Ising network of five spins with a mode that stretches two bonds

With Pauli matrices X, Y, Z, and no cut-off on the quanta, whose energy is the unit,
H = h + a†a + gV(a + a†), g = 0.8,
h = 0.5(X₁ + X₂ + X₃ + X₄ + X₅) + Z₁Z₂ + Z₁Z₄ + Z₂Z₃ + Z₂Z₅ + Z₃Z₄ + Z₃Z₅,
V = Z₁Z₄ + Z₂Z₃.
Enclose the lowest energy E.

Bounds are rounded outwards (lower ones down, upper ones up). Gaps come from the printed numbers.

h has the lowest level −4.814. With |A|² = A†A, dropping |a + gV|² leaves h − 0.64V² ≥ −7.234, where
V² = 2 + 2Z₁Z₂Z₃Z₄.
The bound ignores the commutators
C = [h, V] = −i(Y₁Z₄ + Z₁Y₄ + Y₂Z₃ + Z₂Y₃),
D = [V, C] = −2(X₁ + X₂ + X₃ + X₄),
C†C = 4 + 2(X₁X₄ + X₂X₃) + 2(Y₁Y₂Z₃Z₄ + Y₁Z₂Y₃Z₄ + Z₁Y₂Z₃Y₄ + Z₁Z₂Y₃Y₄).

Eigenstates have ⟨[H, Va]⟩ = ⟨(C − V)a − gV²⟩ = 0. Adding cg times this and its adjoint turns the square into |a + g(1 − c)V − gcC|², and leaves h − g²[(1 + c²)V² − c(1 − c)D + c²C†C]. Its lowest level, a lower bound on E for any c, is at least −7.218 at c = 0.02, −7.212 at 0.03, −7.205 at 0.05, −7.211 at 0.1 and −7.253 at 0.15 (near the best of eleven values tried, 20 ms in all). For c = 0.05 the operator is
h − 0.6416V² + 0.0304D − 0.0016C†C = −1.2896 + 0.4392(X₁ + X₂ + X₃ + X₄) + 0.5X₅ + Z₁Z₂ + Z₁Z₄ + Z₂Z₃ + Z₂Z₅ + Z₃Z₄ + Z₃Z₅ − 0.0032(X₁X₄ + X₂X₃) − 0.0032(Y₁Y₂Z₃Z₄ + Y₁Z₂Y₃Z₄ + Z₁Y₂Z₃Y₄ + Z₁Z₂Y₃Y₄) − 1.2832Z₁Z₂Z₃Z₄.

The adiabatic bound works with the coordinate q = (a + a†)/2 instead. The zero-point energy of an oscillator of frequency κ gives a†a ≥ (1 − κ²)q² − (1 − κ)/2, and what is left can be minimized at each q. The lowest level of h + 1.6qV is concave in q, so it lies above its chords, and its slope is at most 3.2 in size. At q = −2, −1.75, …, 2 it is at least −8.602, −7.82, −7.044, −6.277, −5.524, −4.803, −4.185, −4.186, −4.814, −5.543, −6.301, −7.072, −7.85, −8.634, −9.42, −10.21, −11.001. With κ = 0.1 the worst piece is −4.68 − 3.16q + 0.99q² − 0.45, at q ≈ 1.596, so E ≥ −7.652. A finer and wider grid gives −7.652 at κ = 0.1, and a coherent state at q = 1.5625 gives E ≤ −7.175.

Ritz gives −5.882 with 1 quantum, −6.454 with 2, −6.977 with 4 and −7.1750 with 8. From below, E ≥ x if every 32×32 pivot Fₙ = h + n − x − (n + 1)g²VFₙ₊₁⁻¹V is positive, where a completed square shows Fₙ ≥ n/2 for large n. With that and Ritz at 27 quanta, E is in [−7.1802297, −7.1802296] (0.1 s). Relative to the shift from h's level (≈ 2.37) the gaps are 2.3% (square), 1.0% (commutator) and 20% (adiabatic).

uncertified means | h | V² | D | C†C
lowest level at c = 0 | −4.75 | 3.88 | 1.51 | 4.06
at c = 0.05 | −4.73 | 3.91 | 1.28 | 4.07
Ritz state, with ⟨a†a⟩ ≈ 2.5 | −4.69 | 3.94 | 1.00 | 4.27

As g varies, with the lower bounds on the left:
g | square | commutator (c) | adiabatic (κ) | E | coherent state
0.2 | −4.959 | −4.953 (0.1) | −5.215 (0.65) | [−4.946, −4.945] | −4.941
0.4 | −5.402 | −5.383 (0.1) | −5.763 (0.35) | [−5.365, −5.364] | −5.356
0.6 | −6.157 | −6.129 (0.1) | −6.555 (0.15) | [−6.105, −6.104] | −6.098
0.8 | −7.234 | −7.205 (0.05) | −7.652 (0.1) | [−7.181, −7.180] | −7.175
1.2 | −10.372 | −10.346 (0.05) | −10.816 (0.05) | [−10.328, −10.327] | −10.326
1.6 | −14.815 | −14.795 (0.03) | −15.282 (0) | [−14.783, −14.782] | −14.778